An acceptor in a cubic valence band under uniaxial strain

The Luttinger parameters are γ₁ = 1, γ₂ = 0.05 and γ₃ = 0.3. With spin-3/2 matrices J, in effective atomic units, H = 0.5625p² − 0.05Σ_a p_a²J_a² − 0.3Σ_(a<b) p_ap_b(J_aJ_b + J_bJ_a) + 0.25J_z² − 1/r. Enclose E, the lowest level with F_z = L_z + J_z ≡ 3/2 mod 4 and odd parity, in the 3D continuum.

Bounds, including intermediate ones, are rounded outwards (lower ones down, upper ones up). Gaps and percentages come from the printed numbers.

The bands' inverse masses are 0.9 and 1.1 along [001], and 0.4 and 1.6 along [111]. At p = 0 the states J_z = 3/2, 1/2, −1/2, −3/2 have energies 0.5625, 0.0625, 0.0625 and 0.5625, so the lowest edge is E₀ = 0.0625. The kinetic energy is ½p·Gp for a 12×12 matrix G, whose symmetric choice has eigenvalues 0.08902 (×4), 1.011 (×4), 1.8 (×2) and 2 (×2). The momenta commute, so −0.48iε_abc J_c + 0.33iε_abc J_c³ can be added to G_ab for free, which makes them 0.3957 (×4), 0.4080 (×4), 1.90125 (×2) and 2.49125 (×2).

The kinetic energy is at least 0.1975p², and the sector's lowest Coulomb level has n = 2, so E ≥ −1/(2·0.395·2²) + 0.0625 ≥ −0.2540. From above, the trial function r e^(−λr) with nℓ, m, spin = 2p, 1, 1/2 has ⟨H⟩ = 0.49λ² − 0.5λ + 0.0625, and λ = 0.51 gives E ≤ −0.0650.

To prove E ≥ ε, show that H − ε has no negative eigenvalue. For a share t of the kinetic energy, write H − ε = [t(p² + λ²)/2 − 1/r] + W. The bracket is diagonal in the Sturmians, which are Coulomb functions with the common exponent λ and ⟨1/r⟩ = 1. Its entries are tλn − 1, with n = radial nodes + ℓ + 1, so only the first few are negative. W is a sum of squares ‖Xψ‖². Projecting each Xψ on a few Sturmians can only lower it, and leaves a finite matrix (Bazley–Fox).

Now every square is projected on n ≤ N + 1 and ℓ ≤ max ℓ + 1. The upper bound is Rayleigh–Ritz's on n ≤ N, with its own λ, and both are checked in interval arithmetic.
N | max ℓ | functions | λ | t | lower | upper | gap/binding | seconds, given λ
2 | 1 | 3 | 0.95 | 0.38 | −0.112 | −0.069 | 0.30 | 0.1
3 | 2 | 6 | 0.9 | 0.37 | −0.0887 | −0.0732 | 0.11 | 0.1
4 | 3 | 16 | 0.9 | 0.36 | −0.0842 | −0.0801 | 0.028 | 0.1
6 | 5 | 47 | 1.2 | 0.2 | −0.08234 | −0.08173 | 0.0042 | 0.1
8 | 6 | 89 | 1.2 | 0.2 | −0.082033 | −0.081897 | 9.4e-4 | 0.2
11 | 7 | 212 | 1.5 | 0.12 | −0.081968 | −0.0819468 | 1.5e-4 | 0.4
15 | 8 | 356 | 1.5 | 0.12 | −0.0819544 | −0.0819504 | 2.8e-5 | 0.5
19 | 9 | 690 | 2 | 0.072 | −0.08195229 | −0.08195165 | 4.4e-6 | 4
The binding energy obeys 0.14445165 ≤ E₀ − E ≤ 0.14445229, and relative gaps use its lower end. The earlier lower bound falls short of the best upper one by 119% (G's least eigenvalue).

At N = 11 and ε = −0.081968, W = ½p·(G − 0.12)p + diag(0.509468, 0.009468, 0.009468, 0.509468).

Keeping only the lowest angular momenta, at N = 11 and the same λ, with t searched afresh:
max ℓ | its weight in ψ at N = 19 (uncertified) | lower | upper
1 | 0.9887 | −0.118 | −0.0738
3 | 0.0107 | −0.08247 | −0.08160
5 | 5.9e-4 | −0.082003 | −0.081927

The best Ritz function's moments (uncertified), with the first trial's in brackets, are ⟨1/r⟩ ≈ 0.322 (0.255), ⟨r⟩ ≈ 4.03 (4.90), ⟨p²⟩ ≈ 0.431 (0.260), ⟨J_z⟩ ≈ 0.496 (0.500) and ⟨J_z²⟩ ≈ 0.316 (0.250).

Other levels, bounded the same way:
sector | level | lower | upper | level − E ≥ | ≤
F_z ≡ 3/2 mod 4, even | 1 | −0.1563 | −0.1544 | −0.0744 | −0.0724
F_z ≡ 1/2 mod 4, even | 1 | −0.53442 | −0.53406 | −0.45247 | −0.45210
F_z ≡ 1/2 mod 4, odd | 1 | −0.08061 | −0.08060 | 0.00134 | 0.00136

The sector's lowest level of H + gJ_z² is concave in g, and its slope is the mean ⟨J_z²⟩. So the chords between lower bounds at ±g and E ≤ −0.08195165 enclose that mean.
g | lower at g | lower at −g | mean ≥ | ≤
0.07 | −0.06082401 | −0.10568588 | 0.301 | 0.340
0.007 | −0.07975410 | −0.08417497 | 0.3139 | 0.3177
0.0008 | −0.08169987 | −0.08220504 | 0.3147 | 0.3168